# Squares that vanish on the high-spin state: the three half-filled orbitals of FeOH, taken as a quartet

FeOH. It lies in the xy plane. Bond lengths in Å: Fe–O 1.77; O–H 0.96. We keep 3 electrons in 3 localized ROHF/def2-SVP orbitals of the quartet, and freeze the other 32. Half filled in the mean field: 1 = d(Fe), 2 = dxy(Fe), 3 = dyz(Fe).

H = Σ h_pq E_pq + ½ Σ (pq|rs) (E_pq E_rs − δ_qr E_ps), where E_pq = a†_p↑ a_q↑ + a†_p↓ a_q↓. It is defined by these rounded integrals, in millihartree, with h_pq = h_qp and (pq|rs) = (qp|rs) = (rs|pq). Any others are zero.
h11 = −2117, h22 = −2127, h33 = −2121, h12 = 1
(11|11) = 904, (11|22) = 832, (11|33) = 832, (22|22) = 900, (22|33) = 829, (33|33) = 897
(12|12) = 35, (13|13) = 35, (23|23) = 35
(33|12) = −1

Proved bounds are rounded outwards. Means, estimates and other approximate numbers below are rounded one at a time, so a list of them can miss its exact total in the last digit, and one that shows as zero may just be small.

The determinant |↑↑↑⟩, with every spin up, is the only one with its spin, so it is an exact eigenstate. Its energy is E₀ = −2117 − 2127 − 2121 + 832 + 832 + 829 − 35 − 35 − 35 = −3977. Is it the lowest state of 3 electrons, and by how much? The aim is to decide that by writing H − E₀ as a sum of squares |A|² = A†A with nothing left over.

Diagonalizing in floating point finds no lower state, so try to prove that there is none.

## Which squares can appear

The squares must add up to zero in this state, so each A must annihilate it. Write E12 for E_pq with p = 1 and q = 2, n1 = E11 and T12 = E12 + E21. The state has no singlet pair to remove and no room to add one, so P_pp = a_p↓ a_p↑ and P_pq = a_q↓ a_p↑ + a_p↓ a_q↑ annihilate it, and so do their adjoints. No electron can move either, so E_pq − δ_pq annihilates it too. Operators that remove a triplet pair don't, so the repulsion of triplet pairs has to be disposed of in some other way. Between the pairs pq and rs it is (pr|qs) − (ps|qr), with the lower triangle
12: 797
13: 0, 797
23: 0, −1, 794

## Cancelling the triplet repulsion

Each electron has two partners, so for any symmetric matrix λ we may subtract λ(1) + λ(2) from the repulsion of every pair if we add 2 λ to h. With three orbitals, λ has just as many elements as the triplet matrix, and cancels it exactly. The diagonal needs λ_pp + λ_qq = (pp|qq) − (pq|pq), and the rest λ_pq = (pq|rr) − (pr|rq), where r is the third orbital:
λ11 = 400, λ22 = 397, λ33 = 397, λ12 = −1

What remains is H − E₀ = Σ M_xy P_x†P_y + f. Between the pairs pq and rs, M is half of (pr|qs) + (ps|qr) for the shifted repulsion:
P11: 104
P22: 35, 106
P33: 35, 35, 103
P12: 1, 1, 0, 35
P13: 0, 0, 0, 0, 35
P23: 0, 0, 0, 0, 0, 35
The one-electron part f vanishes in the high-spin state. With its highest level taken as zero, it is
f = 26 − 16 n2 − 10 n3 − T12

## Paying for the one-electron part

Let N_s = Σ |P_pp|² + ½ Σ_{p<q} |P_pq|² count the singlet pairs. It equals (3.75 − S(S + 1))/2 for total spin S, and so does the same sum for the adjoints. Call the margin of a matrix the largest γ for which its quadratic form is still a sum of squares after subtracting γ N_s. It is the lowest eigenvalue between normalized pairs, which we round down and check exactly. M has the margin 67.8, but f favours pairing the electrons in its lowest eigenvectors, and has to be paid for first.

The squares of the adjoints supply one-electron terms. For different p, q and r,
P_pp P_pp† − P_pp† P_pp = 1 − n_p
P_pq P_pq† − P_pq† P_pq = 2 − n_p − n_q
P_pq P_pp† − P_pp† P_pq = −E_pq
P_rq P_rp† − P_rp† P_rq = −E_pq
So look for a symmetric Q with Σ Q_xy (P_y P_x† − P_x† P_y) = f, up to a multiple of the fixed number of electrons. Then what remains is Σ Q_xy P_y P_x† + Σ (M − Q)_xy P_x†P_y. The simplest solution pays for each level with its own P_pp, and for each hop with the P_pp of the lower of its two orbitals:
Q(P22, P22) = 16, Q(P33, P33) = 10, Q(P22, P12) = 1
Q has the margin −0.2 and M − Q has 56.3, so H − E₀ ≥ 56.1 N_s.

There are more unknowns than equations, so the other pairs can share the load. A numerical search for the largest total margin reaches about 66.9 (computed, not proved), and its rounded Q is
Q(P11, P11) = 12, Q(P22, P22) = 26, Q(P33, P33) = 20, Q(P23, P23) = 2, Q(P11, P22) = 17, Q(P11, P33) = 15, Q(P22, P33) = 20, Q(P22, P12) = 1
Q has the margin −0.6 and M − Q has 66, so H − E₀ ≥ 65.4 N_s.

## Result

So it is proved that the multiplet with S = 3/2 is the only ground state of this Hamiltonian, as Hund's first rule would suggest, with the energy −3977 exactly, and that every other spin lies above it by at least the amount in the table. Only these orbitals take part, and they were optimized for one spin, so this doesn't settle the molecule's own spin.
The last column comes from diagonalizing in floating point, and isn't part of the proof.

| S | N_s | lower bound on its energy minus E₀ | computed |
| --- | --- | --- | --- |
| 1/2 | 1.5 | 98.1 | 101.6 |

# The same method for the three half-filled orbitals of FeOH with its Fe–O bond stretched to 2.05 Å, taken as a quartet

FeOH, with its Fe–O bond stretched from 1.77 to 2.05 Å. It lies in the xy plane. Bond lengths in Å: O–H 0.96. We keep 3 electrons in 3 localized ROHF/def2-SVP orbitals of the quartet, and freeze the other 32. Half filled in the mean field: 1 = d′(Fe), 2 = dxy(Fe), 3 = dyz(Fe).

H = Σ h_pq E_pq + ½ Σ (pq|rs) (E_pq E_rs − δ_qr E_ps), where E_pq = a†_p↑ a_q↑ + a†_p↓ a_q↓. It is defined by these rounded integrals, in millihartree, with h_pq = h_qp and (pq|rs) = (qp|rs) = (rs|pq). Any others are zero.
h11 = −2053, h22 = −2055, h33 = −2054
(11|11) = 888, (11|22) = 819, (11|33) = 820, (22|22) = 887, (22|33) = 819, (33|33) = 886
(12|12) = 34, (13|13) = 34, (23|23) = 34

The determinant |↑↑↑⟩, with every spin up, is the only one with its spin, so it is an exact eigenstate. Its energy is E₀ = −2053 − 2055 − 2054 + 819 + 820 + 819 − 34 − 34 − 34 = −3806. Is it the lowest state of 3 electrons, and by how much? The aim is to decide that by writing H − E₀ as a sum of squares |A|² = A†A with nothing left over.

Diagonalizing in floating point finds no lower state, so try to prove that there is none.

## Which squares can appear

The state has no singlet pair to remove and no room to add one, so P_pp = a_p↓ a_p↑ and P_pq = a_q↓ a_p↑ + a_p↓ a_q↑ annihilate it, and so do their adjoints. Operators that remove a triplet pair don't, so the repulsion of triplet pairs has to be disposed of in some other way. Between the pairs pq and rs it is (pr|qs) − (ps|qr), with the lower triangle
12: 785
13: 0, 786
23: 0, 0, 785

## Cancelling the triplet repulsion

Each electron has two partners, so for any symmetric matrix λ we may subtract λ(1) + λ(2) from the repulsion of every pair if we add 2 λ to h. The diagonal needs λ_pp + λ_qq = (pp|qq) − (pq|pq), and the rest λ_pq = (pq|rr) − (pr|rq), where r is the third orbital:
λ11 = 393, λ22 = 392, λ33 = 393

What remains is H − E₀ = Σ M_xy P_x†P_y + f. Between the pairs pq and rs, M is half of (pr|qs) + (ps|qr) for the shifted repulsion:
P11: 102
P22: 34, 103
P33: 34, 34, 100
P12: 0, 0, 0, 34
P13: 0, 0, 0, 0, 34
P23: 0, 0, 0, 0, 0, 34
The one-electron part f vanishes in the high-spin state. With its highest level taken as zero, it is
f = 5 − 4 n2 − n3

## Paying for the one-electron part

Let N_s = Σ |P_pp|² + ½ Σ_{p<q} |P_pq|² count the singlet pairs. It equals (3.75 − S(S + 1))/2 for total spin S, and so does the same sum for the adjoints. M has the margin 66.7, but f favours pairing the electrons in its lowest eigenvectors, and has to be paid for first.

The simplest solution pays for each level with its own P_pp, and for each hop with the P_pp of the lower of its two orbitals:
Q(P22, P22) = 4, Q(P33, P33) = 1
Q has the margin 0 and M − Q has 65, so H − E₀ ≥ 65 N_s.

A numerical search for the largest total margin reaches about 66.8 (computed, not proved), and its rounded Q gains only 0.6 over the simplest solution, so we keep the simplest one.

## Result

So it is proved that the multiplet with S = 3/2 is the only ground state of this Hamiltonian, as Hund's first rule would suggest, with the energy −3806 exactly, and that every other spin lies above it by at least the amount in the table. Only these orbitals take part, and they were optimized for one spin, so this doesn't settle the molecule's own spin.
The last column comes from diagonalizing in floating point, and isn't part of the proof.

| S | N_s | lower bound on its energy minus E₀ | computed |
| --- | --- | --- | --- |
| 1/2 | 1.5 | 97.5 | 100.9 |

# The same method for the three half-filled orbitals of FeOH with its Fe–O bond stretched to 3.00 Å, taken as a quartet

FeOH, with its Fe–O bond stretched from 1.77 to 3.00 Å. It lies in the xy plane. Bond lengths in Å: O–H 0.96. We keep 3 electrons in 3 localized ROHF/def2-SVP orbitals of the quartet, and freeze the other 32. Half filled in the mean field: 1 = d′(Fe), 2 = dxy(Fe), 3 = dyz(Fe).

H = Σ h_pq E_pq + ½ Σ (pq|rs) (E_pq E_rs − δ_qr E_ps), where E_pq = a†_p↑ a_q↑ + a†_p↓ a_q↓. It is defined by these rounded integrals, in millihartree, with h_pq = h_qp and (pq|rs) = (qp|rs) = (rs|pq). Any others are zero.
h11 = −2052, h22 = −2050, h33 = −2051
(11|11) = 875, (11|22) = 809, (11|33) = 809, (22|22) = 876, (22|33) = 809, (33|33) = 876
(12|12) = 33, (13|13) = 33, (23|23) = 33

The determinant |↑↑↑⟩, with every spin up, is the only one with its spin, so it is an exact eigenstate. Its energy is E₀ = −2052 − 2050 − 2051 + 809 + 809 + 809 − 33 − 33 − 33 = −3825. Is it the lowest state of 3 electrons, and by how much? The aim is to decide that by writing H − E₀ as a sum of squares |A|² = A†A with nothing left over.

Diagonalizing in floating point finds no lower state, so try to prove that there is none.

## Which squares can appear

The state has no singlet pair to remove and no room to add one, so P_pp = a_p↓ a_p↑ and P_pq = a_q↓ a_p↑ + a_p↓ a_q↑ annihilate it, and so do their adjoints. Operators that remove a triplet pair don't, so the repulsion of triplet pairs has to be disposed of in some other way. Between the pairs pq and rs it is (pr|qs) − (ps|qr), with the lower triangle
12: 776
13: 0, 776
23: 0, 0, 776

## Cancelling the triplet repulsion

Each electron has two partners, so for any symmetric matrix λ we may subtract λ(1) + λ(2) from the repulsion of every pair if we add 2 λ to h. The diagonal needs λ_pp + λ_qq = (pp|qq) − (pq|pq), and the rest λ_pq = (pq|rr) − (pr|rq), where r is the third orbital:
λ11 = 388, λ22 = 388, λ33 = 388

What remains is H − E₀ = Σ M_xy P_x†P_y + f. Between the pairs pq and rs, M is half of (pr|qs) + (ps|qr) for the shifted repulsion:
P11: 99
P22: 33, 100
P33: 33, 33, 100
P12: 0, 0, 0, 33
P13: 0, 0, 0, 0, 33
P23: 0, 0, 0, 0, 0, 33
The one-electron part f vanishes in the high-spin state. With its highest level taken as zero, it is
f = 3 − 2 n1 − n3

## Paying for the one-electron part

Let N_s = Σ |P_pp|² + ½ Σ_{p<q} |P_pq|² count the singlet pairs. It equals (3.75 − S(S + 1))/2 for total spin S, and so does the same sum for the adjoints. M has the margin 66, but f favours pairing the electrons in its lowest eigenvectors, and has to be paid for first.

The simplest solution pays for each level with its own P_pp, and for each hop with the P_pp of the lower of its two orbitals:
Q(P11, P11) = 2, Q(P33, P33) = 1
Q has the margin 0 and M − Q has 64.7, so H − E₀ ≥ 64.7 N_s.

A numerical search for the largest total margin reaches about 66.0 (computed, not proved), and its rounded Q gains only 0.6 over the simplest solution, so we keep the simplest one.

## Result

So it is proved that the multiplet with S = 3/2 is the only ground state of this Hamiltonian, as Hund's first rule would suggest, with the energy −3825 exactly, and that every other spin lies above it by at least the amount in the table. Only these orbitals take part, and they were optimized for one spin, so this doesn't settle the molecule's own spin.
The last column comes from diagonalizing in floating point, and isn't part of the proof.

| S | N_s | lower bound on its energy minus E₀ | computed |
| --- | --- | --- | --- |
| 1/2 | 1.5 | 97.05 | 99.0 |